Chiral Rabi model with a Kerr term and a cross-Kerr term: which of two sectors lies lower

A doublet (σz = ±1, σ₊ = σ₋† = |↑⟩⟨↓|) couples to untruncated oscillators a and b. In units of a's quantum,
H = a†a + b†b + 0.25σz + 0.2a†²a² + 0.25a†a b†b + 0.4(aσ₊ + a†σ₋) + 0.4(b†σ₊ + bσ₋).
E₁ is the lowest energy among the states that H connects to |0,0,↓⟩ (no quanta in a, none in b), and E₂ the same for |0,0,↑⟩. Enclose E₂ − E₁.

Bounds, which may include a small safety margin, are rounded outwards (lower ones down, upper ones up), and pivots are rounded down. Gaps come from the printed numbers.

First sector. aσ₊ annihilates |0,0,↓⟩, and b†σ₊ and a†σ₋ alternately generate |0,0,↓⟩, |0,1,↑⟩, |1,1,↓⟩, |1,2,↑⟩, |2,2,↓⟩, …. In this chain d(n) = ⟨n|H|n⟩ and β(n) = ⟨n−1|H|n⟩², counting sites from 0.
|j,j,↓⟩: d(2j) = j + j − 0.25 + 0.2j(j−1) + 0.25j² = 0.45j² + 1.8j − 0.25, β(2j) = 0.16j.
|j,j+1,↑⟩: d(2j+1) = j + (j+1) + 0.25 + 0.2j(j−1) + 0.25j(j+1) = 0.45j² + 2.05j + 1.25, β(2j+1) = 0.16(j+1).
Thus d = −0.25, 1.25, 2, 3.75, 5.15, 7.15, 9.2, 11.45, … and β = 0, 0.16, 0.16, 0.32, 0.32, 0.48, 0.48, 0.64, ….

Second sector. bσ₋ annihilates |0,0,↑⟩, and a†σ₋ and b†σ₊ alternately generate |0,0,↑⟩, |1,0,↓⟩, |1,1,↑⟩, |2,1,↓⟩, |2,2,↑⟩, ….
|j,j,↑⟩: d(2j) = j + j + 0.25 + 0.2j(j−1) + 0.25j² = 0.45j² + 1.8j + 0.25, β(2j) = 0.16j.
|j+1,j,↓⟩: d(2j+1) = (j+1) + j − 0.25 + 0.2j(j+1) + 0.25j(j+1) = 0.45j² + 2.45j + 0.75, β(2j+1) = 0.16(j+1).
Thus d = 0.25, 0.75, 2.5, 3.65, 5.65, 7.45, 9.7, 12.15, … and β = 0, 0.16, 0.16, 0.32, 0.32, 0.48, 0.48, 0.64, ….

In the first sector, ψ = (20, −5, 1) has Σψ² = 426 and Σdψ² = −100 + 31.25 + 2 = −66.75, and the links subtract 2(100√0.16 + 5√0.16) ≥ 84, so ⟨H⟩ ≤ (−66.75 − 84)/426 ≤ −0.353. For any weight q > 0, a link can lower the energy by at most qψ(n)² + (β/q)ψ(n−1)², by a completed square. So H ≥ diag R, with R(n) = d(n) − q(n) − β(n+1)/q(n+1) and q(0) = 0. In the second sector, q(2j) = 1.6j and q(2j+1) = 1.6(j+1) give
R(2j) = 0.45j² + 1.8j + 0.25 − 1.6j − 0.1 = 0.45j² + 0.2j + 0.15,
R(2j+1) = 0.45j² + 2.45j + 0.75 − 1.6(j+1) − 0.1 = 0.45j² + 0.85j − 0.95.
Beyond site 3, R(n) ≥ R(4) = 2.35 ≥ x = 0.01, so there the pivots of H − x, eliminated inwards by p(n) = d(n) − x − β(n+1)/p(n+1), are at least q(n). From q(4) = 3.2, rounding down:
p(3): 3.64 − 0.32/3.2 → 3.54
p(2): 2.49 − 0.32/3.54 → 2.399
p(1): 0.74 − 0.16/2.399 → 0.673
p(0): 0.24 − 0.16/0.673 → 0.002
All are positive, so E₂ ≥ 0.01 > −0.353 ≥ E₁.

Conversely, for E₂, ψ = (10, −6, 1) has Σψ² = 137 and Σdψ² = 25 + 27 + 2.5 = 54.5, and the links subtract 2(60√0.16 + 6√0.16) ≥ 52.8, so ⟨H⟩ ≤ (54.5 − 52.8)/137 ≤ 0.013. For E₁, q(2j) = 2j and q(2j+1) = 2(j+1) give
R(2j) = 0.45j² + 1.8j − 0.25 − 2j − 0.08 = 0.45j² − 0.2j − 0.33,
R(2j+1) = 0.45j² + 2.05j + 1.25 − 2(j+1) − 0.08 = 0.45j² + 0.05j − 0.83.
Beyond site 3, R(n) ≥ R(4) = 1.07 ≥ x = −0.356, and from q(4) = 4:
p(3): 4.106 − 0.32/4 → 4.026
p(2): 2.356 − 0.32/4.026 → 2.276
p(1): 1.606 − 0.16/2.276 → 1.535
p(0): 0.106 − 0.16/1.535 → 0.001
Hence 0.363 ≤ E₂ − E₁ ≤ 0.013 + 0.356 = 0.369.

With more digits, and the two gaps' sum relative to the splitting of about 0.366:
last site kept | E₁ | E₂ | both gaps/splitting | decided | time
1 | [−0.3550, −0.3499] | [0.002, 0.029] | 0.088 | yes | 6 ms
2 | [−0.35431, −0.35415] | [0.01166, 0.01237] | 0.0024 | yes | 8 ms
3 | [−0.3543047, −0.3543015] | [0.011739, 0.011758] | 6.1e-5 | yes | 7 ms
So 0.366040 ≤ E₂ − E₁ ≤ 0.366063 from the last row, against 0.5 without the coupling. The last row's upper states have ⟨a†a⟩ ≈ 0.00200, ⟨b†b⟩ ≈ 0.0656 and ⟨σz⟩ ≈ −0.873, against ⟨a†a⟩ ≈ 0.267, ⟨b†b⟩ ≈ 0.00739 and ⟨σz⟩ ≈ 0.480 (uncertified).

With the couplings scaled by λ:
λ | E₂ − E₁
0.25 | [0.487, 0.488]
0.5 | [0.454, 0.455]
0.75 | [0.411, 0.412]
1 | [0.366, 0.367]
1.25 | [0.321, 0.322]
1.5 | [0.281, 0.282]
2 | [0.211, 0.212]